The form factor and kinetic energy of the relative motion of two trapped electrons, for l = 3

One particle moves in the 3D continuum with H = −½∇² + V, where V = 1/r + r²/2. Its lowest state with angular momentum l = 3 is ψ, with energy E₀. Enclose the form factor F = ⟨sin(qr)/(qr)⟩ at q = 1/2 and the kinetic energy ⟨T⟩, using trial functions that are r³ exp(−κr) times a polynomial of n terms. Bounds are rounded outwards. Widths are taken from the printed bounds; other table entries, intermediate steps and diagnostics use unrounded values.

The bound τ is rounded up, except where it multiplies another number. The table's energies E and the margin after “within” are rounded up too.

Dropping the repulsion leaves an oscillator, so the second l = 3 level is at least β = 13/2.

Take the radial trial function φ = g = r³ exp(−2r). Averages over the density g²r² are [rᵏ] = (k + 8)!/(40320×4ᵏ). Hφ = hg, with h = 9/r − 2 + r²/2. So E = [h] = 9/2 − 2 + 45/16 = 85/16 = 5.3125, and [h²] = 162/7 − 18 + 4 + 81/4 − 45/4 + 1485/128 = 26651/896 ≈ 29.7444, which before rounding leaves the variance σ² ≈ 1.5218. By Temple and Eckart, φ's angle to ψ has tan θ ≤ τ = σ/(β − E) = 1.2336/1.1875 ≈ 1.039.

Expanding ⟨ψ|A|φ⟩ about either state shows that their means differ by at most τ(Δ + Δ_ψ), where Δ and Δ_ψ are the standard deviations of A in φ and ψ. For A = sin(r/2)/(r/2), φ has ⟨A⟩ ≈ 0.7882 and ⟨A²⟩ ≈ 0.63778, so Δ = 0.1283. The gap limits ψ's spread: Aψ's excited part has the energy ½⟨A′²⟩, so Δ_ψ² ≤ ⟨A′²⟩/(2(β − E)) ≤ 0.1623², as |A′| ≤ 1/4. So ⟨A⟩ ≤ 0.7882 + 1.039×(0.1283 + 0.1623) ≈ 1.091, and likewise ⟨A⟩ ≥ 0.486. Trivially, also ⟨A⟩ ≤ 1.

Take A = T. As V ≥ 0, the kinetic energy obeys T ≤ H. The error δ = φ − ψ cos θ has ‖δ‖² ≤ τ²/(1 + τ²) = 0.5192 and, by Temple, ⟨δ|H − E₀|δ⟩ = E − E₀ ≤ σ²/(β − E) = 1.282. So ⟨δ|T|δ⟩ ≤ (1.28 + 0.519×5.312) ≈ 4.04. In φ, ⟨A⟩ = 2, and since √⟨A⟩ is a norm, cos θ √⟨A⟩ in ψ is within 2.01 of 1.414. That gives [0.0, 24.4].

Each row takes the round κ with the least τ, in a range set by a numerical estimate of ⟨r⟩, with round coefficients up to n = 2 and Ritz vectors beyond, all evaluated in exact rationals. The times leave out the search:
n | κ | ms | E | σ | τ | F in φ | in ψ | ⟨T⟩ in φ | in ψ
1 | 2 | 0.3 | 5.31250 | 1.23 | 1.04 | 0.7882 | [0.48, 1.00] | 2.000 | [0.0, 24.4]
2 | 8/3 | 0.6 | 5.10237 | 0.662 | 0.474 | 0.8095 | [0.690, 0.929] | 2.109 | [0.11, 8.08]
3 | 10/3 | 1 | 5.03344 | 0.474 | 0.324 | 0.8128 | [0.736, 0.889] | 2.107 | [0.43, 5.57]
4 | 11/3 | 2 | 5.02423 | 0.312 | 0.212 | 0.8124 | [0.763, 0.862] | 2.096 | [0.84, 4.09]
6 | 11/3 | 5 | 5.00852 | 0.0875 | 0.0587 | 0.8152 | [0.802, 0.829] | 2.126 | [1.71, 2.60]
8 | 11/3 | 4 | 5.00775 | 0.0292 | 0.0196 | 0.8155 | [0.8110, 0.8199] | 2.129 | [1.98, 2.28]
12 | 9/2 | 8 | 5.00769 | 0.00180 | 0.00121 | 0.81550 | [0.81522, 0.81577] | 2.129 | [2.120, 2.139]

The last intervals are 0.067% and 0.89% of their middles wide. Finite differences (uncertified) give F = 0.8155 and ⟨T⟩ = 2.129, and the rest of the spectrum from 6.98, so β keeps 76% of the gap. The worked φ's true tan θ is 0.28, against 1.1. For F, the true Δ_ψ is 0.0792, against the last row's bound of 0.145.